A sum of squares for two coupled anharmonic coordinates

(a) A particle in two dimensions has H = −∇² + V with V = x⁴/4 + y⁴ + xy (ħ²/2m = 1). E₀ is its lowest energy. Enclose E₀ between a sum of squares and a Gaussian.
(b) As in (a), with V = x⁴ + y⁴ + xy.

Bounds are rounded outwards (lower ones down, upper ones up). Gaps and percentages come from the rounded numbers as printed.

(a) For any real vector field W, H = ΣAᵢ†Aᵢ + U with Aᵢ = ∂ᵢ + Wᵢ and U = V + div W − |W|². So E₀ ≥ min U.

W = (x/2, y/2) has div W = 1 and |W|² = x²/4 + y²/4, so
  U = x⁴/4 + y⁴ − x²/4 + xy − y²/4 + 1
    = (1/4)(x² − y² − 1/2)² + (3/4)(y² − 1/3)² + (1/2)(xy + 1)² + 17/48
and E₀ ≥ 17/48 > 0.35.

W = (x/2 + y/3, x/3 + y) has div W = 3/2 and |W|² = 13x²/36 + xy + 10y²/9, so
  U = x⁴/4 + y⁴ − 13x²/36 − 10y²/9 + 3/2
    = (1/4)(x² − 13/18)² + (y² − 5/9)² + 1375/1296
and E₀ ≥ 1375/1296 > 1.06.

Upper bound. Let ψ² be Gaussian with covariance C = [[α, κ], [κ, β]] and mean 0, so that its kinetic energy is tr C⁻¹/4. Here ⟨V⟩ = 3α²/4 + 3β² + κ. With α = 2/3, β = 1/3 and κ = −1/12, E₀ ≤ (12/31 + 24/31) + (1/3 + 1/3 − 1/12) = 649/372 < 1.75.

So 1.06 ≤ E₀ ≤ 1.75, a gap of 36% of the zero-point energy (1.93). Numerically (uncertified) E₀ ≈ 1.680. On the same scale the lower bounds 0.35 and 1.06 miss it by 69% and 32%, and the upper by 3.6%.

(b) W = (x, y) has div W = 2 and |W|² = x² + y², so
  U = x⁴ + y⁴ − x² + xy − y² + 2
    = (x² − 3/4)² + (y² − 3/4)² + (1/2)(x + y)² + 7/8
and E₀ ≥ 7/8 > 0.87.

W = (x + y/4, x/4 + y) has div W = 2 and |W|² = 17x²/16 + xy + 17y²/16, so
  U = x⁴ + y⁴ − 17x²/16 − 17y²/16 + 2
    = (x² − 17/32)² + (y² − 17/32)² + 735/512
and E₀ ≥ 735/512 > 1.43.

Upper bound. Here ⟨V⟩ = 3α² + 3β² + κ. With α = 1/3, β = 1/3 and κ = 0, E₀ ≤ (3/4 + 3/4) + (1/3 + 1/3) = 13/6 < 2.17.

So 1.43 ≤ E₀ ≤ 2.17, a gap of 33% of the zero-point energy (2.22). Numerically (uncertified) E₀ ≈ 2.097. On the same scale the lower bounds 0.87 and 1.43 miss it by 55% and 30%, and the upper by 3.3%.